Is the CCSD density matrix that of any state? FSC⁺ with S–F at 1.9 Å, (8e, 8o)

The model geometry is Cs, with these bond lengths in Å: C–S 1.67; S–F 1.61. Angle: F–S–C 83°. From there S–F is set to 1.9 Å, the pieces moving rigidly. H is the Coulomb Hamiltonian of 8 electrons in the 8 natural orbitals of a ¹A′ CASSCF/def2-SVP solution, with 11 inner orbitals (9 a′, 2 a″) kept full. This finite model is defined by its integrals in double precision, and its lower bounds say nothing about the continuum.

Orbitals (Cs labels; main atomic weights):
1 (a′): σ(C–S); S 3p 52%, C 2s 23%
2 (a″): π(C–S); S 3p 69%, C 2p 30%
3 (a′): on C; C 2s 64%, C 2p 33%
4 (a′): σ(S–F); F 2p 59%, S 3p 35%
5 (a′): σ*(S–F); S 3p 37%, F 2p 36%
6 (a″): π*(C–S); C 2p 69%, S 3p 30%
7 (a′): in-plane π*(C–S); C 2p 73%, S 3p 21%
8 (a′): σ*(C–S); S 3p 38%, C 2p 37%

The determinant Φ with occupations |22220000⟩ lies at −533.9910 hartree. E is H's lowest singlet eigenvalue, in millihartree (mEh) from there, and −E will be called the correlation energy. Which positivity conditions do the CCSD moments break, and does that take the CCSD energy below E?

Energy bounds are rounded outwards (lower ones down, upper ones up), and the Hartree–Fock, MP2, CCSD and CCSD(T) energies towards E. The bounds' gaps, and the percentages that follow, come from the printed numbers.

⟨H⟩ is linear in the one- and two-electron density matrices (the moments), so its minimum under conditions that every state obeys is a lower bound, here certified in interval arithmetic. The minimizing moments are called the optimum. With annihilators a, occupations n = a†a and their total N, ⟨B†B⟩ ≥ 0 for any linear combination B of monomials aa (D), a†a† (Q) or a†a (G). For aaa (T1) or a†aa (T2), the three-electron terms cancel in ⟨B†B + BB†⟩ ≥ 0. The moments are spin-invariant, and obey the sum rules ⟨X(N − 8)⟩ = ⟨XS_z⟩ = 0 for X = 1 or a†a.

Full CI (924 ¹A′ functions) gives a state Ψ with the leading weights |22220000⟩ 0.834, |22202000⟩ 0.060, |20220200⟩ 0.021, |22020020⟩ 0.018, |22021010⟩ 0.012, |11220101⟩ 0.010. Ψ proves E ≤ −157.888 and is numerically exact, so a lower bound's gap to that is its own slack. MP2, CCSD (iterated from the CISD amplitudes) and CCSD(T) are floating-point values for the same H, on the restricted Hartree–Fock solution that Φ relaxes to. Its HOMO–LUMO gap is 0.49 hartree. In mEh from Φ, it lies at −3.911, MP2 at −104.242, CCSD at −153.052 and CCSD(T) at −156.890.

The CCSD moments are symmetrized matrix elements between its left (Λ) and right states. They obey the sum rules and give its energy, but since the two states differ, squares need not be positive. Like the optima, they are uncertified. In this selection, n with no arrow counts both spins, and S is an orbital's spin.
rounded mean of | Ψ | CCSD | DQG+T1+T2 | DQG
n₁ | 1.970 | 1.972 | 1.969 | 1.958
n₂ | 1.926 | 1.939 | 1.923 | 1.875
n₃ | 1.903 | 1.909 | 1.897 | 1.828
n₄ | 1.846 | 1.855 | 1.844 | 1.834
n₅ | 0.159 | 0.151 | 0.165 | 0.236
n₆ | 0.087 | 0.073 | 0.091 | 0.121
n₇ | 0.071 | 0.067 | 0.074 | 0.102
n₈ | 0.036 | 0.033 | 0.038 | 0.046
a†₅↑a†₅↓a₄↓a₄↑ | −0.243 | −0.238 | −0.244 | −0.246
a†₆↑a†₆↓a₂↓a₂↑ | −0.150 | −0.139 | −0.150 | −0.166
a†₇↑a†₇↓a₃↓a₃↑ | −0.139 | −0.139 | −0.139 | −0.162
S₅·S₇ | −0.015 | −0.015 | −0.016 | −0.020
S₂·S₆ | −0.014 | −0.013 | −0.015 | −0.014

An eigenvalue is the least value of a condition's mean square over B with coefficients of norm 1. For the CCSD moments:
condition | eigenvalue | its operator B
D | −0.00042 | 0.82 a₇↓a₇↑ + 0.33 a₇↓a₅↑ − 0.33 a₇↑a₅↓ − 0.21 a₆↓a₆↑ + 0.18 a₅↓a₅↑ + …
Q | −0.00033 | 0.90 a†₂↑a†₂↓ − 0.26 a†₃↑a†₃↓ − 0.17 a†₄↑a†₄↓ + 0.17 a†₁↑a†₃↓ − 0.17 a†₁↓a†₃↑ + …
G | −0.00041 | 0.43 a†₄↑a₇↑ + 0.43 a†₄↓a₇↓ + 0.40 a†₂↑a₆↑ + 0.40 a†₂↓a₆↓ − 0.21 a†₃↑a₇↑ + …
T1 | above −10⁻⁵ | –
T2 | −0.0013 | 0.45 n₅↑a₄↑ + 0.41 n₅↓a₄↑ − 0.32 n₄↓a₄↑ − 0.31 a†₄↓a₅↓a₅↑ + 0.29 n₇↑a₄↑ + …

CCSD violates D, for example on orbitals 2 [π(C–S)], 4 [σ(S–F)], 6 [π*(C–S)] and 7 [in-plane π*(C–S)]. Take B₁ = a₄↑a₂↑ and B₂ = a₇↑a₆↑.
rounded mean of | Ψ | CCSD
B₁†B₁ = n₂↑n₄↑ | 0.88985 | 0.89745
B₂†B₂ = n₆↑n₇↑ | 0.00232 | 0.00021
B₁†B₂ = a†₂↑a†₄↑a₇↑a₆↑ | 0.02058 | 0.01526
In the last column the cross term's size exceeds the Cauchy–Schwarz limit √(0.89745×0.00021) = 0.01373. For B = B₁ − 47B₂, ⟨B†B⟩ = 0.89745 + 2209×0.00021 − 94×0.01526 = −0.07310, against 4.08021 in Ψ.

CCSD violates Q, for example on orbitals 1 [σ(C–S)], 2 [π(C–S)], 6 [π*(C–S)] and 8 [σ*(C–S)]. Take B₁ = a†₆↑a†₈↑ and B₂ = a†₁↑a†₂↑.
rounded mean of | Ψ | CCSD
B₁†B₁ = (1−n₆↑)(1−n₈↑) = 1 − n₆↑ − n₈↑ + n₆↑n₈↑ | 0.94261 | 0.94955
B₂†B₂ = (1−n₁↑)(1−n₂↑) = 1 − n₁↑ − n₂↑ + n₁↑n₂↑ | 0.00273 | 0.00179
B₁†B₂ = a₈↑a₆↑a†₁↑a†₂↑ = a†₁↑a†₂↑a₈↑a₆↑ | −0.04275 | −0.04189
In the last column the cross term's size exceeds the Cauchy–Schwarz limit √(0.94955×0.00179) = 0.04123. For B = B₁ + 21B₂, ⟨B†B⟩ = 0.94955 + 441×0.00179 − 42×0.04189 = −0.02044, against 0.35104 in Ψ.

CCSD violates G, for example on orbitals 2 [π(C–S)], 5 [σ*(S–F)] and 7 [in-plane π*(C–S)]. Take B₁ = a†₅↑a₂↓, B₂ = a†₂↑a₇↓ and B₃ = a†₂↑a₅↓.
rounded mean of | Ψ | CCSD
B₁†B₁ = n₂↓(1−n₅↑) = n₂↓ − n₂↓n₅↑ | 0.886403 | 0.894497
B₂†B₂ = (1−n₂↑)n₇↓ = n₇↓ − n₂↑n₇↓ | 0.002951 | 0.000661
B₃†B₃ = (1−n₂↑)n₅↓ = n₅↓ − n₂↑n₅↓ | 0.002966 | 0.000166
B₁†B₂ = a†₂↓a₅↑a†₂↑a₇↓ = −a†₂↑a†₂↓a₇↓a₅↑ | 0.004141 | 0.002701
B₁†B₃ = a†₂↓a₅↑a†₂↑a₅↓ = −a†₂↑a†₂↓a₅↓a₅↑ | 0.007996 | 0.008752
B₂†B₃ = (1 − n₂↑)a†₇↓a₅↓ | 0.000495 | 0.000338
For B = B₁ + 32B₂ − 72B₃, the last column gives ⟨B†B⟩ = 0.894497 + 1024×0.000661 + 5184×0.000166 + 64×0.002701 − 144×0.008752 − 4608×0.000338 = −0.213023, against 16.116611 in Ψ.

The lower bounds L are:
conditions | L | gap over −E | seconds
DQ | −1833.742 | 1061% | 0.2
DQG | −185.476 | 17% | 0.3
DQG+T1 | −168.920 | 7.0% | 0.7
DQG+T1+T2 | −159.201 | 0.83% | 5.1
Each comes with an identity ⟨H⟩ − L = a sum of squares, which holds for any moments that obey the sum rules. Split by condition, the certificates found give, in mEh:
certificate | moments | D | Q | G | T1 | T2 | rounding | ⟨H⟩ − L
DQ | Ψ | 814.962 | 860.891 | – | – | – | 0.001 | 1675.854
DQ | CCSD | 816.771 | 863.919 | – | – | – | 0.000 | 1680.690
DQG | Ψ | 3.938 | 4.742 | 18.908 | – | – | 0.000 | 27.588
DQG | CCSD | 3.902 | 5.222 | 23.301 | – | – | −0.001 | 32.424
DQG+T1 | Ψ | 0.571 | 0.530 | 5.136 | 4.794 | – | 0.001 | 11.032
DQG+T1 | CCSD | 0.610 | 1.025 | 9.199 | 5.034 | – | 0.000 | 15.868
DQG+T1+T2 | Ψ | 0.060 | 0.057 | 0.334 | 0.000 | 0.862 | 0.000 | 1.313
DQG+T1+T2 | CCSD | 0.166 | 0.214 | 1.520 | 0.000 | 4.249 | 0.000 | 6.149

CCSD is at least 4.836 mEh above E (about 3.1% of −E), although no state has its moments. CCSD(T) is at least 0.998 mEh above E (about 0.63% of −E). MP2 is at least 53.646 mEh above E (about 34% of −E).